Two-mode Dicke model of 2 + 10 qubits

Qubits with Pauli matrices X, Y, Z form groups of N = 2 and 10, and Σₛ sums over group s. They couple to two untruncated modes through q = a + a†, q′ = b + b† and yₛ = ΣₛXᵢ/√Nₛ. In units of a's quantum,
H = a†a + b†b + 0.75Σ₁Zᵢ + Σ₂Zᵢ + 0.3qy₁ + 0.25qy₂ − 0.25q′y₁ + 0.5q′y₂.
Enclose the ground energy E over all spin sectors, and ⟨q²⟩.

Bounds and percentage ranges are rounded outwards (lower ends down, upper ends up), and product states' energies are rounded up. Gaps and percentage errors come from the printed numbers.

With |A|² = A†A, a†a = |a − a†|²/4 + q²/4 − 1/2, so the commuting coordinates x = (q, q′, y₁, y₂) have the potential xᵀKx/4, with K = [1, 0, 0.6, 0.5; 0, 1, −0.5, 1; 0.6, −0.5, 0, 0; 0.5, 1, 0, 0]. The qubits' splittings are Δ = 1.5, 2. If each group were an oscillator (Holstein–Primakoff), the squared frequencies would be the eigenvalues of diag(1, 1, 1.5, 2)(K + diag(0, 0, 1.5, 2)), so z⁴ − 8.25z³ + 19.085z² − 11.55z + 1.8825 = 0 and z ≈ 0.269, 0.541, 2.76, 4.68. The unrounded roots estimate E as (Σ√z − 5.5)/2 − 11.5 ≈ −11.7105. A product state with ⟨X⟩ = 0, 0, and each mode in its best Gaussian state, gives E ≤ −11.5000. Ritz's method on 16368 permutation-symmetric states about it gives E ≤ −11.7010, a gain of C ≈ 0.201.

From below, subtract |A|²/4 for one operator A on each mode and each qubit, as if the ground state were a Gaussian in x.
For a: A = (a − a†) + 0.922q − 0.03q′ + 0.251y₁ + 0.18y₂. Its commutator leaves (0.922 − 1)/2 = −0.039.
For b: A = (b − b†) − 0.03q + 0.816q′ − 0.223y₁ + 0.372y₂. Its commutator leaves (0.816 − 1)/2 = −0.092.
For a qubit of group 1: A = −icY + 1.27(X − y₁/√2) + (0.292q − 0.259q′ + 1.223y₁ + 0.013y₂)/√2. Its own X has the weight 1.27 + (1.223 − 1.27)/2 = 1.2465, so c = 1.5/1.2465 ≈ 1.20337 makes the commutator supply 0.75Z. In the sum over the group, Σ(X − y/√N)² = N − y² and its cross terms cancel, so the group costs 2(c² + 1.27²)/4 ≤ 1.5305.
For a qubit of group 2: A = −icY + 1.431(X − y₂/√10) + (0.249q + 0.515q′ + 0.015y₁ + 1.369y₂)/√10. Its own X has the weight 1.431 + (1.369 − 1.431)/10 = 1.4248, so c = 2/1.4248 ≈ 1.4037, and the cost is 10(c² + 1.431²)/4 ≤ 10.0454.
Let W's rows be the linear forms in x that end each A. What is left of K is
K + diag(0, 0, 1.27², 1.431²) − WᵀW = [0.001751, −0.000467, 0.001037, 0.000523; −0.000467, 0.000938, −0.00147, 0.00018; 0.001037, −0.00147, 0.004216, 0.001342; 0.000523, 0.00018, 0.001342, 0.002647].
That is positive semidefinite, with the nonzero pivots 0.0018, 8.1e-4, 0.0019, 0.0011, so E ≥ −0.039 − 0.092 − 1.5305 − 10.0454 = −11.7069.

With more digits, and with parts of W left out:
restriction | lower bound | gap/C | time
no x in the modes' A (adiabatic) | −12.501 | 4.0 | 20 ms
W diagonal | −12.758 | 5.3 | 20 ms
no q or q′ in the qubits' A | −12.039 | 1.7 | 20 ms
no y in the modes' A | −11.805 | 0.52 | 10 ms
no restriction | −11.7046 | 0.018 | 10 ms
The oscillator estimate is too low by 2.9% to 4.8% of C.

Re-optimized squares give H + 0.05q² ≥ −11.6482 and H − 0.05q² ≥ −11.7704. Subtracting E ≤ −11.701 and dividing shows 1.056 ≤ ⟨q²⟩ ≤ 1.388 in the ground state, where a's vacuum has 1.

With one thing changed, and C taken afresh in each row:
change | product state's ⟨X⟩ | its energy | oscillator estimate | E | gap/C
mode–qubit couplings × 0.25 | 0, 0 | −11.5000000 | −11.5104380 | [−11.5104281, −11.5104218] | 6.0e-4
× 0.5 | 0, 0 | −11.50000 | −11.54326 | [−11.54307, −11.54296] | 0.0026
× 0.75 | 0, 0 | −11.50000 | −11.60418 | [−11.60299, −11.60231] | 0.0066
× 1.5 | 0.77, −0.749 | −12.514 | unstable | [−12.917, −12.672] | 1.6
× 2 | 0.935, −0.928 | −17.641 | unstable | [−17.951, −17.688] | 5.6
each N × 4 | 0, 0 | −46.0000 | −46.2105 | [−46.2089, −46.2077] | 0.0058
each N × 20 | 0, 0 | −230.00000 | −230.21048 | [−230.21016, −230.20991] | 0.0012